Torsional levels of picolinic acid

Let φ be the O(terminal)–C–C–N dihedral angle of picolinic acid (SMILES O=C(O)c1ccccn1), with the dihedral O–C–O–H near 0°. In cm⁻¹, on 2π-periodic functions,

H = −F d²/dφ² + V, F = 0.602, V = 874 + 208 cos φ − 713 cos 2φ + 13 cos 3φ + 69 cos 4φ + 9 cos 5φ.

V was fitted to MP2/def2-TZVP energies along a relaxed scan (rms error 5 cm⁻¹), and F to the inverse reduced moment of inertia; the rounded numbers define H. Let E₀ < E₁ < … be the levels whose states are even in φ. Bound the ground level E₀ and the spacings above it, and find what they prove about the shape of picolinic acid. All claims are about this model, not about experiment.

Bounds, including derived ones, the tabulated min U and any figure marked "at least", are rounded outwards (lower ones down, upper ones up). Percentages come from the printed numbers.

Between 0° and 180°, V peaks at 87° (1661.8). The well at 0° has V = 460.0000 and V″ = 1198.000, so its harmonic quantum is √(2·0.602·1198.000) = 37.9788 and its harmonic ground level 478.9894. The well at 180° has V = 0.0000 and V″ = 2298.000, so its harmonic quantum is √(2·0.602·2298.000) = 52.6003 and its harmonic ground level 26.3002.

For any S(φ), Barta's inequality with exp S gives E₀ ≥ min U, where U = V − 0.602(S″ + S′²). A cosine series S makes U a polynomial in cos φ, whose minimum is checked by Sturm's theorem.

S = −43.6 cos φ gives U ≈ 301.8110 + 181.7528 cos φ − 140.8110 cos 2φ + 13.0000 cos 3φ + 69.0000 cos 4φ + 9.0000 cos 5φ, with the minima 336 at 38° and 26.1962 at 174°.

S = −49.51 cos φ − 1.47 cos 2φ gives a U with the minima 26.5927 at 54° and 26.2366 at 174°.

S = −50.238506 cos φ − 0.6329664 cos 2φ + 0.4489523 cos 3φ gives a U with the minima 26.286975 at 169° and 26.286974 at 180°.

cosines in S | best min U found | distance to the upper bound 26.287144, relative to the zero-point energy 26.3 | time
1 | 26.196 | 0.35% | 90 ms
2 | 26.236 | 0.19% | 100 ms
3 | 26.28697 | 0.00066% | 200 ms

Excited levels need another argument. Keep cos mφ for m ≤ M. Within the omitted waves H ≥ 0.602m², and only the first 5 of them couple back, so a finite matrix bounds every level from below. That floor passes E₅ only from m ≈ √(479.4/0.602) = 28.2. The upper ends are Ritz values, and the results after this table use M = 48. Rows that would repeat the one above are left out.

M | E₀ | E₅ | time
8 | [−164, 40] | [101, 1029] | 9 ms
16 | [−42, 27] | [240, 562] | 10 ms
24 | [26.28668, 26.28726] | [366, 489] | 20 ms
32 | [26.287143, 26.287144] | [453, 480] | 30 ms
40 | [26.287143, 26.287144] | [479.356527, 479.356528] | 40 ms

In this table Barta's bound with 3 cosines is passed at M = 32. The lowest harmonic level, 26.3002, is too high by at least 0.013.

With E₁ in [131.2995, 131.2996], the spacing E₁ − E₀ is 105.01 to 105.02. The same truncation works in the other sector, where the bounds are subtracted before rounding. Among sin mφ, the lowest level is 52.542 to 52.543 above E₀. E₀ is about 1635.5 below the lowest peak, at 87°.

Which levels belong to the well at 0°? A Ritz vector's residual, over the certified distance to the neighbouring levels, bounds the error in any probability (Davis–Kahan), here by 2×10⁻⁵. The weights from 0° to 87°, with its symmetric images, are:

level | energy | weight
E₀ | [26.287143, 26.287144] | ≤ 0.001
E₁ | [131.2995, 131.2996] | ≤ 0.001
E₂ | [235.9332, 235.9333] | ≤ 0.001
E₃ | [340.0194, 340.0195] | ≤ 0.001
E₄ | [443.3892, 443.3893] | ≤ 0.001
E₅ | [479.356527, 479.356528] | ≥ 0.999

So E₅ is the first of these levels to lie mostly in that range, and it is below the well's rim, 1661.8. That conformer of picolinic acid is 453.06 to 453.07 cm⁻¹ above the ground level. Against the well at 180°, the minima alone would say 460.00, and the harmonic levels 452.69.

Gaps and ratios use the printed bounds unless stated. Intermediate decimals and uncertified values are each rounded from full precision.